Three qubits on a triangle with XX coupling, and two modes with transverse and rotating-wave coupling

With Pauli matrices X, Y, Z and untruncated oscillators a and b, in units of a's quantum,
H = Z₁ + Z₂ + Z₃ − 0.5(X₁X₂ + X₁X₃ + X₂X₃) + a†a + 2b†b + 0.5(X₁ + X₂ + X₃)(a + a†) + [(0.6(X₁ − X₂ + X₃) − 0.6i(Y₁ − Y₂ + Y₃))b† + h.c.].
Bound the ground energy E from below, by sums of squares and by constraints on the ground state's moments.

Bounds are rounded outwards (lower ones down, upper ones up). Gaps and percentages come from the printed numbers, unless stated otherwise.

H is real and commutes with Z₁Z₂Z₃(−1)^(a†a + b†b) and the relabelling (3 → 1, 1 → 3). A Ritz state with up to 16 quanta gives E ≤ −4.62062, which is S ≈ 1.39 below the uncoupled level at −3.232. Dropping the squares A†A with A = 0.5(X₁ + X₂ + X₃) + a and 2A†A with A = 0.3(X₁ − X₂ + X₃) − 0.3i(Y₁ − Y₂ + Y₃) + b leaves −1.83 + 0.64(Z₁ + Z₂ + Z₃) − 0.64(X₁X₂ + X₂X₃) + 0.36(Y₁Y₂ − Y₁Y₃ + Y₂Y₃) − 1.36X₁X₃, so E ≥ −5.0839, a gap of 0.33 S.

Any other squares A†A may be dropped too, if what remains acts on the qubits alone. Letting A combine a, a†, b, b† and qubit operators of the same symmetry gives −4.7123, closing 80% of that gap. Further terms in A, the best pair first, with the runners-up in brackets:
Z₁Z₂Z₃a and Z₁Z₂Z₃a†: −4.6775, 88% closed (in their place, the pair with Y₁Z₂Y₃a would reach about −4.6783 and that with Z₁Z₃a −4.6794).
Z₂b and Z₂b†: −4.6581, 92% closed (in their place, the pair with Z₁Z₃b would reach about −4.6590 and that with Z₁Z₃a −4.6625).
X₁X₃a and X₁X₃a†: −4.6502, 94% closed (in their place, the pair with Y₁Z₂Y₃a would reach about −4.6515 and that with X₁Z₂X₃b −4.6543).
(X₁X₂a + X₂X₃a) and (X₁X₂a† + X₂X₃a†): −4.6479, 94% closed (in their place, the pair with Y₁Z₂Y₃a would reach about −4.6481 and that with (Y₁Y₂Z₃a + Z₁Y₂Y₃a) −4.6482).
(i(X₁Y₂a + Y₂X₃a)) and (i(X₁Y₂a† + Y₂X₃a†)): −4.6445, 95% closed (in their place, the pair with (Y₁Y₂Z₃a + Z₁Y₂Y₃a) would reach about −4.6446 and that with X₁Z₂X₃a −4.6455).

Allowing every A that is linear in the oscillators is the same as minimizing ⟨H⟩ over moments of degree 2 with all ⟨A†A⟩ ≥ 0, and gives −4.6282. An eigenstate also has ⟨[H, O]⟩ = 0, which that optimum violates. Of the most violated cases, these four gain most, with shares from unrounded bounds:
[H, X₁Z₂a] = −0.5Z₂ − 0.5iX₁Y₂ − 0.5X₁Z₂X₃ + iY₂a − X₁Z₂a + 2iY₁Z₂a + iX₁Y₂X₃a − i(X₁Y₂a² + X₁Y₂a†a) + 1.2(X₁X₂ab − X₁X₂b†a + Z₁Z₂ab − Z₁Z₂b†a) + 1.2i(X₁Y₂ab + X₁Y₂b†a) has the mean −0.060. Imposed alone, it closes 7.6% of what is left.
[H, X₁Z₂Z₃a] = −0.5Z₂Z₃ − 0.5i(X₁Y₂Z₃ + X₁Z₂Y₃) + i(Y₂Z₃a + Z₂Y₃a) − X₁Z₂Z₃a + 2iY₁Z₂Z₃a − i(X₁Y₂Z₃a² + X₁Y₂Z₃a†a + X₁Z₂Y₃a² + X₁Z₂Y₃a†a) + 1.2(X₁X₂Z₃ab − X₁X₂Z₃b†a − X₁Z₂X₃ab + X₁Z₂X₃b†a + Z₁Z₂Z₃ab − Z₁Z₂Z₃b†a) + 1.2i(X₁Y₂Z₃ab + X₁Y₂Z₃b†a − X₁Z₂Y₃ab − X₁Z₂Y₃b†a) has the mean 0.055. Imposed alone, it closes 6.6% of what is left.
[H, X₁Z₃a] = −0.5Z₃ − 0.5iX₁Y₃ − 0.5X₁X₂Z₃ + iY₃a − X₁Z₃a + 2iY₁Z₃a + iX₁X₂Y₃a − i(X₁Y₃a² + X₁Y₃a†a) − 1.2(X₁X₃ab − X₁X₃b†a − Z₁Z₃ab + Z₁Z₃b†a) − 1.2i(X₁Y₃ab + X₁Y₃b†a) has the mean −0.046. Imposed alone, it closes 6.5% of what is left.
[H, Z₁X₂a] = −0.5Z₁ − 0.5iY₁X₂ − 0.5Z₁X₂X₃ + iY₁a − Z₁X₂a + 2iZ₁Y₂a + iY₁X₂X₃a − i(Y₁X₂a² + Y₁X₂a†a) − 1.2(X₁X₂ab − X₁X₂b†a + Z₁Z₂ab − Z₁Z₂b†a) − 1.2i(Y₁X₂ab + Y₁X₂b†a) has the mean −0.047. Imposed alone, it closes 6.3% of what is left.
A ground state has ⟨O†[H, O]⟩ ≥ 0 as well, since O cannot lower its energy. The cases that limit the fourth moments are
O = a²: ⟨X₁a†²a + X₂a†²a + X₃a†²a + 2a†²a²⟩ ≤ 0.
O = ab: ⟨0.6(X₁a†b†a − X₂a†b†a + X₃a†b†a) − 0.6i(Y₁a†b†a − Y₂a†b†a + Y₃a†b†a) + 0.5(X₁a†b†b + X₂a†b†b + X₃a†b†b) + 3a†b†ab⟩ ≤ 0.
O = b²: ⟨1.2(X₁b†²b − X₂b†²b + X₃b†²b) − 1.2i(Y₁b†²b − Y₂b†²b + Y₃b†²b) + 4b†²b²⟩ ≤ 0.

In the table O runs over the products whose commutator fits the degree, and ⟨Oᵢ†[H, Oⱼ]⟩ is a positive matrix. A row keeps the bound from a subset of its constraints if that came out higher.
constraints | moments | lower bound | gap/S | time
degree 2: squares | 161 | −4.6282 | 0.0055 | 70 ms
and [H, O] | 161 | −4.6235 | 0.0021 | 80 ms
and O†[H, O] | 161 | −4.6235* | 0.0021 | 0.3 s
degree 4: squares alone | 723 | −4.6282 | 0.0055 | 3 s
and O†[H, O] for O = a², ab, b² | 723 | −4.6236 | 0.0021 | 2 s
and [H, O] | 723 | −4.62123 | 4.4e-4 | 2 s
and O†[H, O] | 723 | −4.62123* | 4.4e-4 | 30 s
*Proved, but the solver was too inaccurate to tell whether these constraints give more.
Squares of degree 4 alone gain nothing, as their quartic terms cannot cancel. The solver's residuals are bounded with the ground state's ‖aᵏψ‖ ≤ 1.5ᵏ and ‖bᵏψ‖ ≤ 1.8ᵏ, which follow from taking those powers for O.

With ⟨H⟩ held below the Ritz bound, the sixth row encloses these moments of the equal mixture of ground states:
moment | first row's optimum (uncertified) | proved
⟨Z₁⟩ | −0.370 | [−0.365, −0.357]
⟨Z₂⟩ | −0.442 | [−0.449, −0.446]
⟨X₁X₂⟩ | 0.817 | [0.813, 0.816]
⟨X₁X₃⟩ | 0.842 | [0.843, 0.849]
⟨X₁a⟩ | −1.249 | [−1.255, −1.245]
⟨X₂a⟩ | −1.198 | [−1.201, −1.192]
⟨X₁b⟩ | −0.233 | [−0.243, −0.237]
⟨iY₁b⟩ | −0.076 | [−0.075, −0.071]
⟨X₂b⟩ | −0.268 | [−0.276, −0.272]